Bounds on the spin states of a ligand-bridged chain of three spin-1 ions, with a hole

The cluster has eight orbitals and nine electrons, with model parameters in eV:
- ions A, B and C: orbitals d₁ and d₂ at ε = 0; U = 3, J = 0.5
- ligands L and M: orbital p at ε = 0; no interaction
Each atom has Σ εᵢnᵢ + U Σ nᵢ↑nᵢ↓, plus Kanamori's (U − 5J/2)nᵢnⱼ − 2J Sᵢ·Sⱼ + J(c†ᵢ↑c†ᵢ↓cⱼ↓cⱼ↑ + h.c.) for each pair of its orbitals. The hopping −t Σσ (c†ᵢσ cⱼσ + h.c.) has t = 0.6 for A(d₁)–L(p), B(d₁)–L(p), B(d₁)–M(p) and C(d₁)–M(p).

E(S) is this finite model's lowest energy with total spin S, measured from 3 eV, the rounded minimum without hopping. Which spin is lowest, and how much of the Hilbert space does a proof need?

Bounds are rounded outwards (lower ones down, upper ones up, after a tiny safety margin that can shift even round values). Differences and percentages come from the printed numbers.

Write n(s) for an atom with n electrons and spin s. The atomic multiplets used below are
- A, B and C: 1(1/2) at 0; 2(1) at 1.5; 2(0) at 2.5; 3(1/2) at 6.5
- L and M: 0 for any filling

Sort the states of spin S into classes by the multiplet on each atom, merging classes that differ by a symmetry of the bond pattern. If a state's parts have lengths xₖ, then ⟨H⟩ ≥ Σ fₖxₖ² − 2Σ τₖₗxₖxₗ, where fₖ is class k's atomic energy and τₖₗ, for l < k, is the norm of the hopping between two classes. So this comparison matrix's lowest eigenvalue bounds E(S) from below. H also conserves the parity of the electron count in each of {A(d₁), L(p), B(d₁), M(p), C(d₁)}, A(d₂), B(d₂) and C(d₂), so each parity sector can have its own matrix, and E(S) is at least the least of their bounds. Numerically a lowest state lies in (even, odd, odd, odd) for S = 1/2, 3/2 and 5/2. There the matrix has 60 classes for S = 1/2, 54 classes for S = 3/2 and 25 classes for S = 5/2, of which the table lists the main ones.

class | A L B M C | f | τ to earlier rows, S = 1/2 | τ to earlier rows, S = 3/2 | τ to earlier rows, S = 5/2 | x² at the bound, S = 5/2 | true weight
1 | 2(1) 2(0) 1(1/2) 2(0) 2(1) | 0 | – | – | – | 0.458 | 0.517
2 | 2(1) 2(0) 2(1) 2(0) 1(1/2) | 0 | – | – | – | 0.232 | 0.198
3 | 2(1) 2(0) 1(1/2) 2(0) 2(0) | 1 | – | – | no such state | – | –
4 | 2(1) 2(0) 2(0) 2(0) 1(1/2) | 1 | – | – | no such state | – | –
5 | 2(1) 2(0) 2(1) 1(1/2) 2(1) | 1.5 | 1.04 to 1, 0.735 to 2 | 1.04 to 1, 0.735 to 2 | 1.04 to 1, 0.735 to 2 | 0.245 | 0.224
6 | 2(1) 2(0) 2(0) 1(1/2) 2(1) | 2.5 | 0.600 to 1, 0.735 to 4 | 0.600 to 1, 0.735 to 4 | 0.600 to 1 | 0.020 | 0.021
7 | 2(1) 2(0) 2(1) 1(1/2) 2(0) | 2.5 | 0.424 to 2, 0.735 to 3 | 0.424 to 2, 0.735 to 3 | 0.424 to 2 | 0.005 | 0.004
8 | 2(1) 1(1/2) 3(1/2) 2(0) 1(1/2) | 5 | 0.600 to 2, 0.600 to 4 | 0.600 to 2, 0.600 to 4 | 0.600 to 2 | 0.003 | 0.003
9 | 2(1) 2(0) 3(1/2) 1(1/2) 1(1/2) | 5 | 0.600 to 2, 0.600 to 4 | 0.600 to 2, 0.600 to 4 | 0.600 to 2 | 0.003 | 0.003
10 | 3(1/2) 1(1/2) 1(1/2) 2(0) 2(1) | 5 | 0.849 to 1, 0.600 to 3 | 0.849 to 1, 0.600 to 3 | 0.849 to 1 | 0.012 | 0.014
11 | 3(1/2) 1(1/2) 2(1) 2(0) 1(1/2) | 5 | 0.600 to 2 | 0.600 to 2 | 0.600 to 2 | 0.003 | 0.003
12 | 2(1) 1(1/2) 3(1/2) 1(1/2) 2(1) | 6.5 | 0.849 to 5, 0.735 to 6, 1.04 to 8 | 0.849 to 5, 0.735 to 6, 1.04 to 8 | 0.849 to 5, 0.735 to 6, 0.735 to 8 | 0.006 | 0.003
13 | 3(1/2) 0(0) 2(1) 2(0) 2(1) | 6.5 | 0.735 to 5, 0.424 to 7, 0.600 to 10 | 0.735 to 5, 0.424 to 7, 0.600 to 10 | 0.735 to 5, 0.424 to 7, 0.600 to 10 | 0.004 | 0.003
14 | 3(1/2) 1(1/2) 2(1) 1(1/2) 2(1) | 6.5 | 0.600 to 5, 0.735 to 10, 0.735 to 11 | 0.600 to 5, 0.735 to 10, 0.735 to 11 | 0.600 to 5, 0.735 to 10, 0.735 to 11 | 0.004 | 0.003
the rest | … | … | … | … | … | 0.005 | 0.004

With their entries unrounded, the whole matrices' lowest eigenvalues are at least −1.0723, −1.0718 and −1.0251. Next, keep all states below a cut in f. Alone they give an upper bound. Keeping their coupling to the rest, whose own block is replaced by floors from its comparison matrix, gives a lower bound. For S = 5/2 the cuts keep 6, 24, 78, 150 and 216 of 216 states. The last row is a verified diagonalization, and the others took 66 s in all.

method | E(1/2) | E(3/2) | E(5/2)
classes by charge alone | ≥ −1.3053 | ≥ −1.2775 | ≥ −1.1665
classes by multiplet | ≥ −1.1713 | ≥ −1.1700 | ≥ −1.0948
classes by multiplet and parity | ≥ −1.0723 | ≥ −1.0718 | ≥ −1.0251
cut at 1 eV | [−1.073, 0.001] | [−1.072, 0.001] | [−1.026, 0.001]
cut at 3 eV | [−1.066, −0.705] | [−1.052, −0.713] | [−0.994, −0.721]
cut at 6 eV | [−0.944, −0.812] | [−0.938, −0.820] | [−0.9278, −0.8289]
cut at 10 eV | [−0.9060, −0.9010] | [−0.9146, −0.9102] | [−0.9211, −0.9181]
cut at 16 eV | [−0.9052, −0.9051] | [−0.9139, −0.9138] | [−0.9211, −0.9210]
all states | [−0.90513, −0.90512] | [−0.91388, −0.91387] | [−0.92109, −0.92108]

For S = 5/2 the multiplet bound in the sector shown misses the last row's upper end by 0.10402 eV, or 11% of |E(5/2)|, which measures the gain from hopping. Making the true state's couplings between classes all negative changes nothing, so the slack comes from its parts not attaining the norms and floors. The ground state is a sextet, as the same diagonalization puts the spins not shown at or above 1.292 eV, and the quartet is 7.20 to 7.22 meV higher. Given its upper bound, the rows down to the cut at 10 eV already exclude the other spins shown. Comparing the bounds by multiplet and parity with each other would wrongly favour S = 1/2.

With every hopping scaled, the bound by multiplet and parity and a numerical eigenvector give these brackets.

factor | E(1/2) | E(3/2) | E(5/2) | width/|E(5/2)|
0.25 | [−0.084, −0.071] | [−0.084, −0.072] | [−0.0829, −0.0736] | 13%
0.5 | [−0.313, −0.267] | [−0.313, −0.271] | [−0.308, −0.274] | 12%
1.5 | [−2.116, −1.744] | [−2.111, −1.753] | [−1.953, −1.757] | 11%
2 | [−3.375, −2.720] | [−3.354, −2.722] | [−3.013, −2.708] | 11%